Classical Heisenberg spins on the sawtooth chain, with J₁ and J₂

The infinite sawtooth chain has sites (0,0) of type A and (1,1) of type B, repeated with period (2,0), with metric R² = x² + y². Each site has a classical unit vector S in three dimensions, and H = Σ J Sᵢ·Sⱼ, counting each pair once, with couplings labelled by symmetry class.

class | R² | example | pairs per site
1 | 2 | (0,0) to (1,1), A–B | 1
2 | 4 | (0,0) to (2,0), A–A | 1/2

Bound the ground-state energy per site, E₀, for (J₁, J₂) = (−10, 3), (−1, 1), (1, 1) and (4, 3).

Decimal bounds are rounded outwards (lower ones down, upper ones up). Gaps come from the printed bounds.

The Luttinger–Tisza method relaxes |S| = 1 on every site to ⟨|S|²⟩ = 1 on average. The energy is then a quadratic form in Fourier modes, so E₀ ≥ min λ(k), where λ is the lowest eigenvalue of Λ = ½ Σ J e^(ik·r), summed over the separations r from one sublattice to another. Here k·r = ux, and the sublattices are those of (0,0) and (1,1). The nonzero upper entries are
Λ₁₁ = J₂ cos 2u
Λ₁₂ = J₁ cos u

Symmetric points of the zone, with some exact eigenvalues, are:
k₁ = 0°
k₂ = 90°: −J₂, 0

For (−10, 3), in terms of each class's mean C = ⟨Sᵢ·Sⱼ⟩, the energy per site is E = −10C₁ + (3/2)C₂ ≥ −23/2. A squared sum of the spins a, b, c, … of a cluster is never negative, and averaging it over the cluster's symmetry images constrains these means. Brackets give the classes of its pairs. Elaborate squares can do better than simple ones, but are listed only where they match the best bound from λ.
On the right triangle a (0,0), b (2,0), c (1,1) [ac, bc in class 1; ab in 2], ⟨|a + b − 2c|²⟩ = 6 − 8C₁ + 2C₂, so L₁ = 3 − 4C₁ + C₂ ≥ 0. So E + 17/2 = (3/2)L₁ + 4(1 − C₁) ≥ 0.
In floating point, λ = −8.6119, −3 at the symmetric points. The least found is −8.6119, at k₁. That is weaker than the bound so far. The eigenvector at 0° would need |S|² = (0.85, 1.15) on the sublattices.
Lyons and Kaplan fix ⟨|S|²⟩ on each type of site, so a shift of Λ’s diagonal that sums to zero costs unit spins nothing. Adding −3/2 on A and 3/2 on B lifts the least λ to −17/2, at k₁.
Collinear spins at azimuth k·r + φ on the site at r (one φ for each sublattice), with k = 0°, φ = (0°, 0°), all at polar angle 90° (as whenever none is given), have C = (1, 1) and E = −17/2. So E₀ = −17/2. Relative to the size of the upper bound, the gaps were 35% (bonds) and 0 (squares).

For (−1, 1), E = −C₁ + (1/2)C₂ ≥ −3/2.
On the sites of L₁, L₂ = ⟨|a + b − c|²⟩ = 3 − 4C₁ + 2C₂ ≥ 0. So E + 3/4 = (1/4)L₂ ≥ 0.
Here λ = −0.6180, −1 at the symmetric points. The least found is −1, at k₂. That is weaker than the bound so far. The eigenvector at 90° would need |S|² = (2, 0) on the sublattices.
Adding 1/4 on A and −1/4 on B lifts the least λ to −3/4, at every k sampled.
Coplanar spins with k = 60°, φ = (0°, 0°) have C = (1/2, −1/2) and E = −3/4. So E₀ = −3/4. The gaps were 100% (bonds) and 0 (squares).

For (1, 1), E = C₁ + (1/2)C₂ ≥ −3/2.
On the sites of L₁, L₃ = ⟨|a + b + c|²⟩ = 3 + 4C₁ + 2C₂ ≥ 0. So E + 3/4 = (1/4)L₃ ≥ 0.
Here λ = −0.6180, −1 at the symmetric points. The least found is −1, at k₂. That is weaker than the bound so far. The eigenvector at 90° would need |S|² = (2, 0) on the sublattices.
Adding 1/4 on A and −1/4 on B lifts the least λ to −3/4, at every k sampled.
Coplanar spins with k = 60°, φ = (0°, 180°) have C = (−1/2, −1/2) and E = −3/4. So E₀ = −3/4. The gaps were 100% (bonds) and 0 (squares).

For (4, 3), E = 4C₁ + (3/2)C₂ ≥ −11/2.
On the sites of L₁, ⟨|a + b + 2c|²⟩ = 6 + 8C₁ + 2C₂, so L₄ = 3 + 4C₁ + C₂ ≥ 0. So E + 3 = (1/2)L₃ + (1/2)L₄ ≥ 0.
Here λ = −2.7720, −3 at the symmetric points. The least found is −3, at k₂. The eigenvector at 90° would need |S|² = (2, 0) on the sublattices.
Adding 1/6 on A and −1/6 on B lifts the least λ to −17/6, at every k sampled. A grid of N steps along each reciprocal period misses at most B(2π/N)²/8, where B sums bounds on Λ's second derivatives in those phases. With B = 4, the grid N = 8192 (refined only where needed, in interval arithmetic) has the least λ = −17/6, and so proves E₀ ≥ −2.8334, in 0.1 s.
Coplanar spins with k = 48.2°, φ = (0°, 180°) have C = (−0.66653, −0.11147) and E ≤ −2.8333. So −2.8334 ≤ E₀ ≤ −2.8333. The gaps were 94% (bonds), 5.9% (squares) and 0.0035% (Lyons–Kaplan, all from the grid and rounding).